Quantum free energy of an octic well at T = 2

With ħ and Boltzmann's constant 1, H = p²/2 + V on the whole line, and V = (1/2)x⁸. Bound F = −T ln Z, where Z = tr e^(−H/T).

Bounds are rounded outwards (lower ones down, upper ones up), and the gaps between them come from the printed numbers, unless stated otherwise.

Take a Gaussian state centred at 0 with variances 2/7 in x and 7/3 in p. By Wick, ⟨x⁸⟩ = 240/343, so ⟨H⟩ = 7/6 + 120/343 = 3121/2058. The variances' product is (n + ½)² = 2/3, and that Bose occupation n gives the entropy S = (n + 1)ln(n + 1) − n ln n ≈ 0.726114. Any state has ⟨H⟩ − TS ≥ F (Gibbs–Bogoliubov), so F ≤ 0.0643.

Oscillator states |n⟩ of frequency 8/3 have ⟨H⟩ ≈ 0.043259n⁴ + 0.086517n³ + 0.21629n² + 1.5064n + 0.73155, whose lowest values are 0.732, 2.584, 5.994, 13.037, 26.829. By Peierls's inequality their Boltzmann factors sum to at most Z, so all those with n ≤ 39 together give F ≤ −0.0392.

From below, V = (125/108)x² − 625/864 + P with P = ((1/2)x⁴ + (5/6)x² + 25/24)(x² − 5/6)² ≥ 0. Dropping P lowers every level, and leaves a harmonic well with floor −625/864 and ω² = 125/54. The floor plus T ln(2 sinh(ω/2T)), about −0.7234 − 0.4990, gives F ≥ −1.2224.

Golden–Thompson, tr e^(A+B) ≤ tr e^A e^B, puts F above its classical value: Z ≤ √(T/2π) ∫e^(−V/T). The first factor is 0.56419, and interval arithmetic puts the integral at most 2.23986, so F ≥ −0.4681. Keeping ω²x²/2 with the kinetic energy, for ω = 2, Mehler's kernel gives Z ≤ √(ω/(2π sinh(ω/T))) ∫exp((κx² − V)/T) with κ = ω²/2 − Tω tanh(ω/2T) ≈ 0.1515. The first factor is 0.52044, and with κ unrounded the integral is at most 2.3179, so F ≥ −0.3752.

Jensen's inequality for paths about their centroid (Feynman–Hibbs) smears V with variance 1/(12T) = 1/24 into (1/2)x⁸ + (7/12)x⁶ + (35/192)x⁴ + (35/2304)x² + 35/221184. The same formula then bounds Z from below, with an integral of at least 1.984, so F ≤ −0.2255. Binding paths to their centroid with frequency ω = 7/2 (Feynman–Kleinert) cuts the variance to v = (T/ω²)(u coth u − 1) ≈ 0.039684, where u = ω/2T, and adds T ln(sinh u/u) − ω²v/2 ≈ 0.00593. The potential is then about 0.5x⁸ + 0.5556x⁶ + 0.1654x⁴ + 0.01312x² + 0.006060. Unrounded, it gives an integral of at least 1.9898, so F ≤ −0.2313.

Another split, picked for its gap in a larger basis, is V = (1458/125)x² − 19683/1250 + P with P = ((1/2)x⁴ + (9/5)x² + 243/50)(x² − 9/5)². Now keep P, and let Π project on the harmonic well's lowest states. The levels of ΠHΠ bound F from above. Replacing P by the smaller PΠ(ΠPΠ)⁻¹ΠP (Bazley–Fox) bounds it from below, and changes only finitely many harmonic levels, so the rest sum exactly. Gaps are relative to the estimated mean energy above V's minimum, Δ ≈ 1.51.
states | F ≥ | F ≤ | gap/Δ | time
2 | −4.413 | 0.702 | 339% | <0.01 s
4 | −0.483 | −0.045 | 29% | <0.01 s
6 | −0.263 | −0.228 | 2.3% | <0.01 s
8 | −0.256 | −0.235 | 1.4% | <0.01 s
12 | −0.2495 | −0.2478 | 0.11% | <0.01 s
16 | −0.24909 | −0.24894 | 0.0099% | <0.01 s
24 | −0.2490588 | −0.2490558 | 0.00020% | <0.01 s
32 | −0.2490578 | −0.2490573 | 3.3×10⁻⁵% | <0.01 s
With 12 states the first levels lie in [0.6128, 0.6133], [2.3778, 2.3787], [5.119, 5.130], [8.66, 8.69], [12.86, 12.97]. With the first split, 12 states would leave an unrounded gap of 6.3% of Δ. That split's harmonic bound beats the first row's lower bound.

These are the bounds on F over a range of temperatures, with each simple method's parameters chosen anew.
T | harmonic: F ≥ | classical: F ≥ | Mehler: F ≥ | 32 states | Gaussian: F ≤ | Peierls: F ≤ | Hibbs: F ≤ | Kleinert: F ≤
8 | −12.035 | −8.804 | −8.738 | [−8.639, −8.638] | −7.242 | −7.967 | −8.634 | −8.635
4 | −4.232 | −2.670 | −2.592 | [−2.477, −2.476] | −1.798 | −2.108 | −2.467 | −2.469
2 | −1.223 | −0.469 | −0.376 | [−0.250, −0.249] | 0.065 | −0.039 | −0.225 | −0.231
1 | −0.144 | 0.199 | 0.313 | [0.445, 0.446] | 0.591 | 0.570 | 0.499 | 0.481
1/2 | 0.187 | 0.316 | 0.457 | [0.598, 0.599] | 0.686 | 0.684 | 0.732 | 0.656